Seven quantum particles joined as a network of 12 bonds: bounds from springs

Seven distinguishable particles of mass 1 move in the three-dimensional continuum at zero total momentum. They are bonded along 12, 14, 16, 23, 26, 34, 35, 36, 45, 46, 47, 56, and H = Σpᵢ²/2mᵢ + Σ_bonds v(r), with ħ = 1. Bound the ground-state energy E for v = ln r and v = r⁴.

Bounds are rounded outwards (lower ones down, upper ones up), and the constants in their formulas in the safe direction; error margins can move even an exact value by one in its last digit. Percentages come from the printed numbers.

If the kinetic energy is at least Σap², with each p conjugate to its bond, then E is at least the sum of the lowest levels e(a) of ap² + v. The naive split divides each particle's 1/2m equally among its bonds. Any springs kr²/2 on the bonds give a split that wastes nothing: if their ground state has ⟨r²⟩ = (3/2)D on a bond, then a = kD²/2 and p = Σₗ⟨rₗ·r⟩pₗ/⟨r²⟩ (optimized Hall–Post). In the tables D, a and e are rounded down in turn, and sums count each bond of a row. For k = 1 the normal modes' z = ω² solve z⁶ − 24z⁵ + 229z⁴ − 1100z³ + 2762z² − 3352z + 1463 = 0, and are 0.942, 2.42, 3.51, 4.85, 5.94, 6.33, so Σω = ΣD ≈ 11.56.
bonds | naive a | D | a
12 | 1/6 + 1/6 = 1/3 | 1.01970 | 0.51989
14 | 1/6 + 1/10 = 4/15 | 0.96477 | 0.46539
16 | 1/6 + 1/10 = 4/15 | 0.93234 | 0.43462
23 | 1/6 + 1/8 = 7/24 | 0.98446 | 0.48458
26 | 1/6 + 1/10 = 4/15 | 0.93184 | 0.43416
34 | 1/8 + 1/10 = 9/40 | 0.89119 | 0.39710
35 | 1/8 + 1/6 = 7/24 | 0.96065 | 0.46142
36 | 1/8 + 1/10 = 9/40 | 0.86426 | 0.37347
45 | 1/10 + 1/6 = 4/15 | 0.94165 | 0.44335
46 | 1/10 + 1/10 = 1/5 | 0.84426 | 0.35638
47 | 1/10 + 1/2 = 3/5 | 1.28699 | 0.82817
56 | 1/6 + 1/10 = 4/15 | 0.93518 | 0.43728

For v = ln r, scaling gives e(a) ≥ 1.04433 + (ln a)/2. The best springs obey k ∝ 1/D, solved by iteration (0.06 s) and rounded.
bond | naive e | e at k = 1 | tuned k | D | a | e
12 | 0.4950 | 0.7172 | 0.78 | 1.12584 | 0.49433 | 0.6920
14 | 0.3834 | 0.6618 | 0.84 | 1.04511 | 0.45874 | 0.6546
16 | 0.3834 | 0.6276 | 0.88 | 0.99908 | 0.43919 | 0.6329
23 | 0.4282 | 0.6820 | 0.83 | 1.06345 | 0.46933 | 0.6661
26 | 0.3834 | 0.6271 | 0.88 | 0.99990 | 0.43991 | 0.6337
34 | 0.2985 | 0.5825 | 0.94 | 0.93738 | 0.41298 | 0.6021
35 | 0.4282 | 0.6576 | 0.86 | 1.02181 | 0.44896 | 0.6439
36 | 0.2985 | 0.5518 | 0.98 | 0.89810 | 0.39522 | 0.5801
45 | 0.3834 | 0.6376 | 0.88 | 1.00370 | 0.44326 | 0.6375
46 | 0.2396 | 0.5284 | 1 | 0.88019 | 0.38736 | 0.5701
47 | 0.7889 | 0.9500 | 0.49 | 1.79295 | 0.78759 | 0.9249
56 | 0.3834 | 0.6307 | 0.89 | 0.98716 | 0.43364 | 0.6265
Summing over bonds gives E ≥ 4.8939 (naive), 7.8543 (k = 1) and 7.8644 (tuned k). Parabolas α + 0.574 kr²/2 that touch v lie above it, so envelope theory gives Σα + (3/2)Σω ≤ −1.6415 + 15.8377 × √0.574, and E ≤ 10.3576. A Gaussian with variances sD has ⟨H⟩ ≤ 3.9595/s + 6 ln s + 4.6377, so E ≤ 8.1439 at s = 0.66. Write it as exp(−ρ²/4s). Any function of this hyperradius ρ sees at most −0.87989∇² + 12 ln ρ − 12.365 in 18 dimensions, the operator that reproduces those terms, so E ≤ 8.0886.
Thus 7.8644 ≤ E ≤ 8.0886. Relative to ⟨T⟩ = 6, the three splits fall short by 53%, 3.9% and 3.7%, and the envelope misses by 38%. Tuning the springs closes 4% of the gap left at k = 1.

For v = r⁴, scaling gives e(a) ≥ 3.79967 a^(2/3). The best springs obey k ∝ D, solved by iteration (0.05 s) and rounded.
bond | naive e | e at k = 1 | tuned k | D | a | e
12 | 1.826 | 2.45670 | 0.86 | 1.11502 | 0.53460 | 2.50283
14 | 1.574 | 2.28186 | 0.82 | 1.06908 | 0.46860 | 2.29234
16 | 1.574 | 2.18014 | 0.8 | 1.03891 | 0.43173 | 2.17047
23 | 1.671 | 2.34417 | 0.84 | 1.08737 | 0.49659 | 2.38274
26 | 1.574 | 2.17860 | 0.8 | 1.03630 | 0.42956 | 2.16319
34 | 1.405 | 2.05279 | 0.77 | 1.00256 | 0.38697 | 2.01773
35 | 1.671 | 2.26887 | 0.82 | 1.06951 | 0.46897 | 2.29355
36 | 1.405 | 1.97052 | 0.75 | 0.97805 | 0.35871 | 1.91826
45 | 1.574 | 2.20924 | 0.81 | 1.04829 | 0.44505 | 2.21488
46 | 1.299 | 1.90994 | 0.74 | 0.95539 | 0.33772 | 1.84268
47 | 2.703 | 3.35088 | 1 | 1.29912 | 0.84385 | 3.39304
56 | 1.574 | 2.18903 | 0.81 | 1.04529 | 0.44251 | 2.20645
Summing over bonds gives E ≥ 19.850 (naive), 27.39274 (k = 1) and 27.39816 (tuned k). Parabolas α + 3.93 kr²/2 that touch v lie below it, so envelope theory gives Σα + (3/2)Σω ≥ −7.805 + 15.740 × √3.93, and E ≥ 23.398. A Gaussian with variances sD has ⟨H⟩ ≤ 3.9352/s + 204.30 s², so E ≤ 27.745 at s = 0.213. Functions of its hyperradius see at most −0.87449∇² + 0.56751 ρ⁴ in 18 dimensions, so E ≤ 27.653.
Thus 27.39816 ≤ E ≤ 27.653. Relative to the best upper bound, the three splits fall short by 28%, 0.94% and 0.92%, and the envelope misses by 15%. Tuning the springs closes 2% of the gap left at k = 1.